An electron and a repulsive charge in a spherical cavity with a Neumann wall: Temple and Lehmann bounds

In effective atomic units, H = −½∇² + 1/r acts in the 3D continuum region r < 2, with ∂ψ/∂r = 0 at r = 2. Enclose E, the second level with ℓ = 0. Levels are counted within that sector.

Bounds, including intermediate ones, are rounded outwards (lower ones down, upper ones up). Gaps and percentages come from the printed numbers.

If E < ρ ≤ E₃, the third level, then (H − E)(H − ρ) ≥ 0. That gives Temple's E ≥ ⟨H⟩ − variance/(ρ − ⟨H⟩) whenever ⟨H⟩ < ρ. Since 1/r ≥ 0.5, and the third level without it is at least 7.459, E₃ ≥ 7.959. Rounding down, take ρ = 7.9.

Put r = 2x and write the radial function as f(x). On 0 < x < 1,
  Hf = [−x f″ − 2f′ + 4f]/(8x).
The measure is x² dx, and f needs f′(1) = 0. The first three basis functions are
  f₁ = 1,  Hf₁ = (1/2)/x
  f₂ = 2x − x²,  Hf₂ = −(1/2)/x + 7/4 − ½x
  f₃ = 3x² − 2x³,  Hf₃ = −9/4 + (9/2)x − x²
i, j | ⟨fᵢ, fⱼ⟩ | ⟨fᵢ, Hfⱼ⟩ | ⟨Hfᵢ, Hfⱼ⟩
1, 1 | 1/3 | 1/4 | 1/4
1, 2 | 3/10 | 5/24 | 5/48
2, 2 | 29/105 | 1/5 | 7/40
1, 3 | 4/15 | 7/40 | 1/16
2, 3 | 1/4 | 31/168 | 19/120
3, 3 | 29/126 | 13/70 | 61/280

The 2×2 secular equation 208ε² − 1080ε + 665 = 0 has roots 0.71390 and 4.4785 (rounded up), so E ≤ 4.4785. Lehmann's vector, which maximizes the Temple bound, is near
  f = 11f₁ − 12f₂ = 11 − 24x + 12x²,
  Hf = (23/2)/x − 21 + 6x,
with ⟨H⟩ = 1701/380 ≈ 4.476 and variance 10.855. Subtracting 10.855/3.424 ≈ 3.17 gives E ≥ 1.30.
The 3×3 secular equation 44ε³ − 693ε² + 2377ε − 1359 = 0 has roots 0.71338, 3.8812 and 11.156 (rounded up), so E ≤ 3.8812. Lehmann's vector is near
  f = 8f₁ + 11f₂ − 22f₃ = 8 + 22x − 77x² + 44x³,
  Hf = −(3/2)/x + 275/4 − (209/2)x + 22x²,
with ⟨H⟩ = 9981/2572 ≈ 3.8806 and variance 0.2051. Subtracting 0.2051/4.019 ≈ 0.0510 gives E ≥ 3.8296.

More polynomials close the gap, which is given relative to Δ = E₃ − E ≈ 5.22:
functions | Ritz upper | Temple with Ritz's vector | Lehmann lower | gap/Δ | seconds
2 | 4.5 | 1.3 | 1.3 | 0.61 | 0.001
3 | 3.882 | 3.829 | 3.831 | 0.0098 | 0.003
4 | 3.875 | 3.796 | 3.841 | 0.0065 | 0.003
5 | 3.86890 | 3.86856 | 3.86866 | 4.6e-5 | 0.005
7 | 3.86887116 | 3.86887050 | 3.86887085 | 5.9e-8 | 0.007

The lower bound that each floor gives, with three functions (the last is min Hψ/ψ for a polynomial with two nodes):
floor | ρ | Lehmann
potential's minimum | 7.959 | 3.8317
local energy | 9.08 | 3.8424
At ρ = 7.9, raising the lower bound from 3.831 to 3.86887085 closes 74% of the 3-function gap.

Local-energy bounds on the lowest level at four values of ℓ:
ℓ | lower | upper
0 | 0.7133 | 0.7134
1 | 1.1899 | 1.1900
2 | 2.0131 | 2.0132
3 | 3.1452 | 3.1453
So E lies above the lowest levels of ℓ = 0, 1, 2 and 3.